Bose–Bose mixture on the three-leg ladder at filling 1/4 + 1/4

Each site of the infinite three-leg ladder (A sites on the middle leg, B sites on the outer two) holds any number of bosons a and b, with n = n_a + n_b. An A site (1/3 of all) has 2 middle bonds and 2 rung bonds, and a B site has 2 outer bonds and 1 rung bond.
H = −Σ_middle K_ij − Σ_outer K_ij − 3 Σ_rung K_ij + Σ u_i, with K_ij = a_i†a_j + b_i†b_j + h.c. and u = 8n_a(n_a − 1) + 8n_b(n_b − 1) + 8n_a n_b.
Bound e, the lowest energy per site at mean density ⟨n_a⟩ = 1/4 and ⟨n_b⟩ = 1/4.

Bounds and percentage ranges are rounded outwards (lower ends down, upper ends up). Gaps and other percentages come from the printed numbers.

Anderson's bound writes H as a sum of overlapping cluster Hamiltonians h, each at least its lowest level. A chemical potential handles the density: replacing u by v = u + 4.5n shifts e by 2.25. Each h conserves N = Σ n, so small N can be diagonalized (levels at or near the minimum are rounded down, to certified floors). For the tail of large N, h is bounded by a sum of one-site floors, since ±K_ij ≤ n_i + n_j, and minimizing over the composition gives u ≥ 6n² − 8n.
A middle bond has h = −K₁₂ + (1/8)(v₁ + v₂). On |a, b⟩, |ab, 0⟩ (symmetrized) it is [9/8, −2; −2, 17/8]. For N = 0…3 the lowest levels, with their (N_a, N_b), are 0, −0.4376 (1, 0), −0.4366 (1, 1), 0.398 (2, 1). For whole n the floor is 0.75n² − 1.4375n ≥ n − 1.875 on each end, so h ≥ N − 3.75, which is at least 0.25 from N = 4 on.
An outer bond has h = −K₁₂ + 0.2(v₁ + v₂). On |a, b⟩, |ab, 0⟩ (symmetrized) it is [1.8, −2; −2, 3.4]. For N = 0…2 the lowest levels, with their (N_a, N_b), are 0, −0.1001 (1, 0), 0.446 (1, 1). For whole n the floor is 1.2n² − 1.7n ≥ 2n − 2.6 on each end, so h ≥ 2N − 5.2, which is at least 0.8 from N = 3 on.
A rung bond, from A to B, has h = −3K₁₂ + (3/8)v₁ + 0.6v₂. On |0, ab⟩, |b, a⟩, |a, b⟩, |ab, 0⟩ it is [10.2, −3, −3, 0; −3, 4.3875, 0, −3; −3, 0, 4.3875, −3; 0, −3, −3, 51/8]. For N = 0…3 the lowest levels, with their (N_a, N_b), are 0, −0.8487 (1, 0), −0.125 (1, 1), 3.592 (2, 1). For whole n the floor is 2.25n² − 4.3125n ≥ 5n − 9.625 on A and 3.6n² − 5.1n ≥ 5n − 6.5 on B, so h ≥ 5N − 16.125, which is at least 3.875 from N = 4 on.
So e ≥ −2.25 + 1/3 × (−0.4376) + 2/3 × (−0.1001) + 2/3 × (−0.8487) ≥ −3.029.

For the star of bonds around an A site, let h be 0.84u + 2.96n at the centre, plus the mean of 0.13u + 0.32n − K over its 2 middle neighbours, plus the mean of 1.12u + 3.96n − 5.34K over its 2 rung neighbours. For N = 0…5 the lowest levels, with their (N_a, N_b), are 0, −1.474 (1, 0), −1.9244 (1, 1), −1.921 (2, 1), −1.729 (2, 2), −1.186 (3, 2), and none is below −0.459 from there to N = 11. For whole n the floor is 5.04n² − 10.1n ≥ 3n − 8.06 on the centre, 0.39n² − 0.86n ≥ 3n − 9.55 on each of 2 tips and 3.36n² − 5.17n ≥ 3n − 4.81 on each of 2 tips, so h ≥ 3N − 36.78, which is at least −0.78 from N = 12 on.
For the star of bonds around a B site, let h be 0.28u + n at the centre, plus the mean of 0.16u + 0.77n − K over its 2 outer neighbours, plus 0.015u + 0.235n − 0.33K for its rung neighbour. For N = 0…5 the lowest levels, with their (N_a, N_b), are 0, −0.17 (1, 0), −0.1761 (1, 1), −0.026 (2, 1), 0.214 (2, 2), 0.601 (3, 2), and none is below 1.082 from there to N = 8. For whole n the floor is 1.68n² − 2.57n ≥ 0.9n − 1.79 on the centre, 0.48n² − 0.755n ≥ 0.9n − 1.39 on each of 2 tips and 0.09n² − 0.215n ≥ 0.9n − 3.45 on one tip, so h ≥ 0.9N − 8.02, which is at least 0.08 from N = 9 on.
The stars add up to H with u replaced by u + 3.75n, so e ≥ −1.875 + 1/3 × (−1.9244) + 2/3 × (−0.1761) ≥ −2.634.

Trial states bound e from above. The best Gutzwiller product of one-site states that was found has probabilities P(0), P(1), … ≈ 0.582, 0.389, 0.028, 0.001, <0.001, … with |⟨a⟩| = 0.44 and |⟨b⟩| = 0.44 on B, and 0.464, 0.468, 0.065, 0.003, <0.001, … with |⟨a⟩| = 0.52 and |⟨b⟩| = 0.52 on A. From its unrounded amplitudes, on-site energy 0.4653 and hopping −2.7171 give e ≤ −2.251. Products of clusters of 2 sites, holding 1/4 of the outer bonds and 1/2 of the rung bonds, give −2.299. Matrix-product states of bond dimension 2, 4, 8 and 12 give −2.377, −2.405, −2.420 and −2.422.

In the table, a cluster's bonds first have equal weights within a class, each with its share of its ends. Then each u, n_a, n_b and bond gets its own weight. The chemical potential is optimized for every entry. Sectors up to the listed N (lower for a row's smaller clusters) are certified one by one, on symmetric states, which hold the lowest level by Perron–Frobenius. Gaps from the reweighted bounds to −2.422 are relative to T = 2.78, the size of the hopping energy in the matrix-product state.
clusters | sites | N ≤ | states in the largest sector | e ≥ (equal) | e ≥ (reweighted) | gap | seconds
bonds | 2, 2, 2 | 18 | 100 | −3.029 | −3.001 | 21% | 3
pairs of adjacent bonds of one class | 3, 3, 3 | 7 | 78 | −2.789 | −2.759 | 12% | 0.7
4-rings | 4 | 8 | 617 | −2.691 | −2.691 | 9.7% | 0.7
stars | 5, 4 | 12 | 12300 | −2.654 | −2.633 | 7.6% | 21

Once averaged over the lattice's symmetries, a state has the same ⟨n⟩, ⟨u⟩ and ⟨K⟩ throughout each class, and reweighting exploits that. The optimum of the equally weighted stars has these uncertified averages:
part | averages | its best share of the class's u or K
α: 1 A site of degree 4 | ⟨n⟩ = 0.62, ⟨u⟩ = 0.48 | 0.84
β: 2 A sites of degree 1 | ⟨n⟩ = 0.32, ⟨u⟩ = 0.13 | 0.13
γ: 2 B sites of degree 1 | ⟨n⟩ = 0.44, ⟨u⟩ = 0.17 | 0.56
2 middle bonds α–β | ⟨K⟩ = 0.82 | 1.00
2 rung bonds α–γ | ⟨K⟩ = 1.00 | 0.89
δ: 1 B site of degree 3 | ⟨n⟩ = 0.49, ⟨u⟩ = 0.23 | 0.28
ε: 2 B sites of degree 1 | ⟨n⟩ = 0.41, ⟨u⟩ = 0.11 | 0.16
ζ: 1 A site of degree 1 | ⟨n⟩ = 0.70, ⟨u⟩ = 0.54 | 0.03
2 outer bonds δ–ε | ⟨K⟩ = 0.85 | 1.00
1 rung bond δ–ζ | ⟨K⟩ = 1.13 | 0.11
After reweighting, ⟨u⟩ = 0.49 on A sites, ⟨u⟩ = 0.17 on B sites, ⟨K⟩ = 1.00 on middle bonds, ⟨K⟩ = 1.00 on rung bonds and ⟨K⟩ = 0.86 on outer bonds. Leaving the weights of n, of u or of the bonds unoptimized gives −2.641, −2.642 or −2.639. With all weights free, also making equivalent sites agree on every P(n) up to n = 4 gives −2.625. Thus −2.625 ≤ e ≤ −2.422, and the Gutzwiller bound is too high by 6.1% to 14% of T.

With the hopping scaled by s, using reweighted 4-rings:
s | e ≥ | Gutzwiller e ≤
1/4 | −0.603 | −0.432
1/2 | −1.266 | −0.972
3/4 | −1.967 | −1.589
5/4 | −3.429 | −2.943
3/2 | −4.177 | −3.654
2 | −5.690 | −5.111
As e is concave in s, the true hopping energy at s = 1 is at least (−5.69 + 2.422)/1 = −3.268 and at most (−2.422 + 0.603)/0.75 < −2.425.